The low levels of HeH₅⁶⁺ as a centred square pyramid

Nucleus 1 (charge 1) is at (0,0,0); nuclei 2–5 (charge 1) are at height z = 0, 2.5 from the z axis, at azimuths 0°, 90°, 180° and 270°; nucleus 6 (charge 2) is at (0,0,1.5). They are held fixed. An electron in ℝ³, at distances r₁, …, r₆ from them, has H = −½Δ − 1/r₁ − … − 1/r₅ − 2/r₆ in atomic units. Which levels lie below −2, and in what order?

Bounds are rounded outwards (lower ones down, upper ones up). Gaps come from the printed bounds.

The point group C₄v makes the sites within {2–5} equivalent. Its 5 symmetry sectors are named here by a function that belongs to each, about the centroid, (s) being the invariant one and φ the azimuth; (x,y) is 2-fold. The second level of (s) is called 2(s). One s orbital on each of the 6 sites spans 3×(s), (x,y) and (x²−y²), and the 18 p orbitals span 4×(s), 5×(x,y), (xy), 2×(x²−y²) and (sin 4φ).

The table gives the distances Rᵢⱼ and, from their unrounded values, the potential of the other charges Zⱼ and ⟨H⟩ (rounded up) in each nucleus's own 1s orbital.
site | to 1 | to 2 | to 3 | to 4 | to 5 | to 6 | Σ Zⱼ/Rᵢⱼ | 1s energy
1 | 0 | 2.5 | 2.5 | 2.5 | 2.5 | 1.5 | 2.93 | −3.22
2 | 2.5 | 0 | 3.54 | 5 | 3.54 | 2.92 | 1.85 | −2.33
6 | 1.5 | 2.92 | 2.92 | 2.92 | 2.92 | 0 | 2.04 | −4.03

By Birman–Schwinger, the levels below −(2)²/2 are as many as the eigenvalues above 2 of Σ ZᵢPᵢₙ/n, where Zᵢ is site i's charge and Pᵢₙ projects on its shell n of Sturmians (hydrogen orbitals with exponent 2) in the inner product of −½Δ + 2. Past shell N, replacing 1/n by 0 can only lower that count, and by 1/(N+1) only raise it. The larger count is finite once 7/(N+1) < 2, from N = 3 on. Interval arithmetic gives these numbers of levels in each sector, and of states in all:
N | (s) | (x,y) | (x²−y²) | others | states | time
2 | ≥1 | ≥0 | ≥0 | ≥0 | ≥1 | 20 ms
3 | 1–8 | 0–5 | 0–2 | 0–1 | 1–21 | 50 ms
4 | 2–5 | 1–2 | 0–1 | 0 | 4–10 | 60 ms
6 | 3 | 1 | 1 | 0 | 6 | 0.1 s
So exactly 6 states, not counting spin, lie below −2.

Moving the exponent from 2 until a count changes encloses each level E.
level | N=4 (0.2 s) | N=8 (0.4 s) | N=12 (1.8 s) | functions | last gap/(−E)
1(s) | [−4.73, −3.29] | [−4.19, −4.00] | [−4.134, −4.071] | 612 | 2%
2(s) | [−3.26, −2.30] | [−3.00, −2.89] | [−2.969, −2.936] | 612 | 1%
3(s) | [−2.59, −1.66] | [−2.299, −2.244] | [−2.286, −2.270] | 612 | 0.7%
1(x,y) | [−2.73, −2.05] | [−2.563, −2.538] | [−2.5562, −2.5495] | 972 | 0.3%
1(x²−y²) | [−2.57, −1.57] | [−2.222, −2.154] | [−2.204, −2.184] | 522 | 0.9%
Of 7 pairs of levels in different sectors, these columns order 2, 7 and 7. N = 12 proves 1(s) < 2(s) < 1(x,y) < 3(s) < 1(x²−y²).

The first excitation, to 2(s), costs between 1.10 and 1.20.

With all lengths times 0.5, N = 12 gives 1(s) in [−6.241, −6.226], 2(s) in [−4.011, −3.995], 1(x,y) in [−3.9131, −3.9088], 3(s) in [−3.0888, −3.0820] and 1(x²−y²) in [−2.8559, −2.8459]. So these levels have the same order at both sizes.